Closed walks for free fermions on an infinite decorated chain of three sites per cell

Each site has one fermion mode, and the number of particles is free. H is the sum of h over all shifts of the site numbers by multiples of 3. Enclose the ground-state energy per cell, e₀, for
  (a) h = (c₁†c₂ + c₁†c₄ − c₂†c₃ + c₂†c₄ + h.c.)
  (b) h = (−2c₁†c₂ − c₁†c₄ − c₂†c₃ − 2c₂†c₄ + h.c.) + c₁†c₁ + 2c₃†c₃
  (c) h = (c₁†c₂ − c₁†c₄ − c₂†c₃ + c₂†c₄ + h.c.) + 2c₁†c₁ + c₂†c₂ + c₃†c₃
  (d) h = (−c₁†c₂ − c₁†c₄ − c₂†c₃ − 3c₂†c₄ + h.c.)

Bounds, including intermediate ones, are rounded outwards (lower ones down, upper ones up). Percentages come from the rounded numbers as printed.

(a) Let T be the one-particle matrix, with traces per cell. Filling its negative levels gives e₀ = (tr T − S)/2, with S = tr |T|. S is bounded through the traces of powers of T, which are sums over closed walks. Here tr T = 0. Applied to each site's unit vector, T, T² and T³ give the nonzero amplitudes (with × marking repeats)
  site 1: {1 ×4}, {−1 ×2, 1 ×8, 4}, {−1 ×4, 1 ×4, 2 ×4, 4, 6 ×2, 7 ×2}
  site 2: {−1, 1 ×2}, {1 ×6, 3}, {−3, −1 ×2, 1 ×4, 2 ×5, 6 ×2}
  site 3: {−1}, {−1 ×2, 1}, {−3, −1 ×6}
Their squared norms add up to tr T² = 4 + 3 + 1 = 8, tr T⁴ = 26 + 15 + 3 = 44 and tr T⁶ = 210 + 107 + 15 = 332. By Hölder's inequality, √((tr T²)³/tr T⁴) ≤ S ≤ √(n tr T²) for n sites. That is √(8³/44) ≤ S ≤ √(3·8), or 3.4112 ≤ S ≤ 4.8990.

By the rows' sums of absolute values, every level has a size x between 0 and 4. Sum over the levels a polynomial that is nonnegative there, and whose only odd power is x:
  (2x − 3)²(4 − x)(x + 7) = −4x⁴ + 139x² − 363x + 252, so S ≤ (−4·44 + 139·8 + 252·3)/363 = 564/121 ≤ 4.6612
  (x² − 4x + 3)²(x² + 8x + 19) = x⁶ − 23x⁴ + 235x² − 384x + 171, so S ≤ (332 − 23·44 + 235·8 + 171·3)/384 = 571/128 ≤ 4.4610
  x(x − 2)²(4 − x)(x² + 8x + 18) = −x⁶ + 26x⁴ − 232x² + 288x, so S ≥ (332 − 26·44 + 232·8)/288 = 29/8 = 3.625
Finally, e₀ = −S/2.

Hence −2.2305 ≤ e₀ ≤ −1.8125, a gap of 23% of the upper bound's depth below the spectrum's mean (at 0). A grid of wavevectors gives −2.086 (uncertified).

(b) Here tr T = 3. Applied to each site's unit vector, T, T² and T³ give the nonzero amplitudes
  site 1: {−2 ×2, −1 ×2, 1}, {1 ×2, 2 ×6, 11}, {−28 ×2, −14 ×2, −6 ×2, −5 ×2, −2 ×4, −1 ×2, 4 ×2, 7}
  site 2: {−2 ×2, −1}, {−2, 2 ×2, 4 ×2, 9}, {−28 ×2, −13, −6 ×2, −4 ×6, −2 ×2, 2}
  site 3: {−1, 2}, {−2, 2 ×2, 5}, {−13, −4 ×2, −2 ×2, 4 ×2, 12}
So tr T² = 11 + 9 + 5 = 25, tr T⁴ = 147 + 125 + 37 = 309 and tr T⁶ = 2181 + 1917 + 385 = 4483. By Hölder's inequality, √(25³/309) ≤ S ≤ √(3·25), or 7.1110 ≤ S ≤ 8.6603.

Now x ≤ 7:
  (x − 3)²(7 − x)(x + 13) = −x⁴ + 118x² − 600x + 819, so S ≤ (−309 + 118·25 + 819·3)/600 = 2549/300 ≤ 8.4967
  (x² − 6x + 8)²(x² + 12x + 44) = x⁶ − 48x⁴ + 1200x² − 3456x + 2816, so S ≤ (4483 − 48·309 + 1200·25 + 2816·3)/3456 ≤ 8.1305
Finally, e₀ = (3 − S)/2.

Hence −2.5653 ≤ e₀ ≤ −2.0555, a gap of 14% of the upper bound's depth below the spectrum's mean (at 3/2). A grid of wavevectors gives −2.504.

(c) Here tr T = 4. Applied to each site's unit vector, T, T² and T³ give the nonzero amplitudes
  site 1: {−1 ×2, 1 ×2, 2}, {−3 ×2, −1 ×4, 1 ×2, 2 ×2, 8}, {−14 ×2, −3 ×4, −1 ×2, 1 ×4, 4 ×2, 8 ×2, 26}
  site 2: {−1, 1 ×3}, {−2, −1 ×2, 1 ×2, 2 ×2, 4}, {−6, −3 ×2, −1 ×4, 1 ×2, 2 ×2, 8 ×2, 10}
  site 3: {−1, 1}, {−2, −1 ×2, 2}, {−6, −3 ×2, −1 ×2, 1 ×2, 4}
So tr T² = 8 + 4 + 2 = 14, tr T⁴ = 96 + 32 + 10 = 138 and tr T⁶ = 1270 + 296 + 74 = 1640. By Hölder's inequality, √(14³/138) ≤ S ≤ √(3·14), or 4.4591 ≤ S ≤ 6.4808.

Now x ≤ 6:
  (x − 2)²(6 − x)(x + 10) = −x⁴ + 72x² − 256x + 240, so S ≤ (−138 + 72·14 + 240·3)/256 = 795/128 ≤ 6.2110
  (x² − 5x + 5)²(x² + 10x + 30) = x⁶ − 35x⁴ + 575x² − 1250x + 750, so S ≤ (1640 − 35·138 + 575·14 + 750·3)/1250 = 5.688
  x(x − 3)²(6 − x)(2x² + 24x + 81) = −2x⁶ + 117x⁴ − 2349x² + 4374x, so S ≥ (2·1640 − 117·138 + 2349·14)/4374 ≥ 4.5770
Finally, e₀ = (4 − S)/2.

Hence −0.844 ≤ e₀ ≤ −0.2885, a gap of 24% of the upper bound's depth below the spectrum's mean (at 2). A grid of wavevectors gives −0.674.

(d) Here tr T = 0. Applied to each site's unit vector, T, T² and T³ give the nonzero amplitudes
  site 1: {−3, −1 ×3}, {1 ×5, 3 ×5, 12}, {−42, −23 ×2, −22, −12, −10, −6 ×3, −3 ×3, −1 ×5}
  site 2: {−3, −1 ×2}, {1 ×2, 3 ×4, 11}, {−42, −22, −11, −10 ×3, −6 ×2, −3 ×5, −1}
  site 3: {−1}, {1 ×2, 3}, {−11, −3 ×4, −1 ×2}
So tr T² = 12 + 11 + 1 = 24, tr T⁴ = 194 + 159 + 11 = 364 and tr T⁶ = 3690 + 2787 + 159 = 6636. By Hölder's inequality, √(24³/364) ≤ S ≤ √(3·24), or 6.1626 ≤ S ≤ 8.4853.

Now x ≤ 6:
  (2x − 5)²(6 − x)(x + 11) = −4x⁴ + 339x² − 1445x + 1650, so S ≤ (−4·364 + 339·24 + 1650·3)/1445 = 2326/289 ≤ 8.0485
  (x² − 6x + 7)²(x² + 12x + 43) = x⁶ − 51x⁴ + 1191x² − 3024x + 2107, so S ≤ (6636 − 51·364 + 1191·24 + 2107·3)/3024 = 851/112 ≤ 7.5983
Finally, e₀ = −S/2.

Hence −3.7992 ≤ e₀ ≤ −3.0813, a gap of 23% of the upper bound's depth below the spectrum's mean (at 0). A grid of wavevectors gives −3.416.